Bounds on BeLiHe⁷⁺ (line with spacings R and 2R, R = 0.8 bohr) carried over from other molecules

Two electrons move in the continuum around fixed nuclei: Li, Be and He lie on a line in that order, with spacings R and 2R, where R = 0.8. In atomic units Ĥ = h₁ + h₂ + 1/r₁₂, with h = −∇²/2 − 3/r_Li − 4/r_Be − 2/r_He. Energies omit the nuclear repulsion, 12/0.8 + 8/1.6 + 6/2.4 = 22.5. The point group is C∞v, of whose rotations about the z axis only multiples of 45° are used to sort the states. How well do certified results for other charges and sizes bound the energy E of its lowest singlet and triplet, with no new integral?

Bounds are rounded outwards (lower ones down, upper ones up), with L/κ and its weighted sum rounded down and the cost of missing charge up. Percentages come from the printed numbers.

Let another molecule have the certified lower bound L, and fit on some of these centres when enlarged κ times. Scaling gives κT − ΣZ/r + 1/r₁₂ ≥ L/κ with its charges Z, where T is the kinetic energy. From a library of solved molecules of comparable charge and size, a linear program picks some, with weights w that use no more repulsion than Ĥ has (Σw ≤ 1), and leave a share t = 1 − Σwκ ≥ 0 of T. If charges totalling z are missing once w is rounded down, they and tT are bounded like a hydrogenic atom, which costs z²/t for singlets and 5z²/(8t) for triplets. Then E is at least Σ wL/κ less that cost. Each row names a molecule, its charges and the centres that it is put on, and κ is the first two centres' distance here over that in the molecule (rounded up if irrational).

singlets of diatomics | L | κ | Z at Li | Z at Be | Z at He | L/κ | w
Li₂⁴⁺ (3, 3) on Li, Be | −13.512 | 0.8/1.25 = 0.64 | 3 | 3 | 0 | −21.113 | 0.625
N₂¹²⁺ (7, 7) on Li, Be | −79.698 | 0.8/0.5 = 1.6 | 7 | 7 | 0 | −49.812 | 5/56
N₂¹²⁺ (7, 7) on Li, He | −57.682 | 2.4/1.5 = 1.6 | 7 | 0 | 7 | −36.052 | 1/14
N₂¹²⁺ (7, 7) on Be, He | −62.137 | 1.6/1 = 1.6 | 0 | 7 | 7 | −38.836 | 3/14
weighted sum |  | 1 | 3 | 4 | 2 | −28.5403 | 1

No charge is missing, so E ≥ −28.5403.

singlets of up to three centres | L | κ | Z at Li | Z at Be | Z at He | L/κ | w
Li₂He⁶⁺ (2, 3, 3) on Li, Be, He | −14.513 | 0.8/1 = 0.8 | 2 | 3 | 3 | −18.142 | 2/3
BeLi⁵⁺ (4, 3) on Be, Li | −22.042 | 0.8/0.8 = 1 | 3 | 4 | 0 | −22.042 | 1/9
NC¹¹⁺ (7, 6) on Be, Li | −72.125 | 0.8/0.5 = 1.6 | 6 | 7 | 0 | −45.079 | 2/9
weighted sum |  | 1 | 3 | 4 | 2 | −24.5614 | 1

No charge is missing, so E ≥ −24.5614. From above, the library's best singlet trial function for this shape, that of LiHe₂⁵⁺ (2, 3, 2) on Li, Be, He, with κ = 0.8, has T ≤ 7.349, 1/r₁₂ ≤ 1.522 and Σ1/r ≥ 2.493 at Li, 5.176 at Be and 0.940 at He, so E ≤ 7.349/0.8² + (1.522 − 3·2.493 − 4·5.176 − 2·0.940)/0.8 ≤ −24.193.

triplets of diatomics | L | κ | Z at Li | Z at Be | Z at He | L/κ | w
Li₂⁴⁺ (3, 3) on Li, Be | −12.860 | 0.8/1.25 = 0.64 | 3 | 3 | 0 | −20.094 | 0.625
N₂¹²⁺ (7, 7) on Li, Be | −73.831 | 0.8/0.5 = 1.6 | 7 | 7 | 0 | −46.145 | 0.058
N₂¹²⁺ (7, 7) on Li, He | −57.681 | 2.4/1.5 = 1.6 | 7 | 0 | 7 | −36.051 | 0.102
OC¹²⁺ (8, 6) on Be, He | −63.101 | 1.6/1 = 1.6 | 0 | 8 | 6 | −39.439 | 0.214
weighted sum |  | 0.9984 | 2.995 | 3.993 | 1.998 | −27.3524 | 0.999

With z = 0.005 + 0.007 + 0.002 and t = 0.0016, E ≥ −27.3524 − 0.0766 = −27.4290.

triplets of up to three centres | L | κ | Z at Li | Z at Be | Z at He | L/κ | w
LiHe₂⁵⁺ (2, 3, 2) on Li, Be, He | −11.614 | 0.8/1 = 0.8 | 2 | 3 | 2 | −14.518 | 0.125
BeHe₂⁶⁺ (2, 4, 2) on Li, Be, He | −16.158 | 0.8/1 = 0.8 | 2 | 4 | 2 | −20.198 | 0.25
Li₂He⁶⁺ (3, 3, 2) on Li, Be, He | −15.237 | 0.8/1 = 0.8 | 3 | 3 | 2 | −19.047 | 0.25
Li₃⁷⁺ (3, 3, 3) on Li, Be, He | −17.913 | 0.8/0.8 = 1 | 3 | 3 | 3 | −17.913 | 0.25
FC¹³⁺ (9, 6) on Be, Li | −90.331 | 0.8/0.4 = 2 | 6 | 9 | 0 | −45.166 | 0.125
weighted sum |  | 1 | 3 | 4 | 2 | −21.7500 | 1

No charge is missing, so E ≥ −21.7500. From above, the library's best triplet trial function for this shape, that of LiHeH⁴⁺ (2, 3, 1) on Li, Be, He, with κ = 0.64, has T ≤ 7.422, 1/r₁₂ ≤ 0.761 and Σ1/r ≥ 2.971 at Li, 3.888 at Be and 0.675 at He, so E ≤ 7.422/0.64² + (0.761 − 3·2.971 − 4·3.888 − 2·0.675)/0.64 ≤ −21.026.

Solving this system directly shows the losses. In brackets is each bound's distance from the direct upper bound, relative to the ionization energy (the ion's ground energy, from a separate trial function, less this level's upper bound: −13.254 + 24.326 = 11.072 for ¹Σ⁺, −13.254 + 21.264 = 8.010 for ³Σ⁺):

spin | direct enclosure | direct, without electron repulsion | carried lower bounds | carried upper bound
singlet | [−24.3269082, −24.3268624] | −26.528 (20%) | −28.5403 (38%), −24.5614 (2.1%) | −24.193 (1.2%)
triplet | [−21.264820, −21.264716] | −22.449 (15%) | −27.4290 (77%), −21.7500 (6.1%) | −21.026 (3.0%)

The carried bounds alone put the triplet at least 2.4430 above the singlet.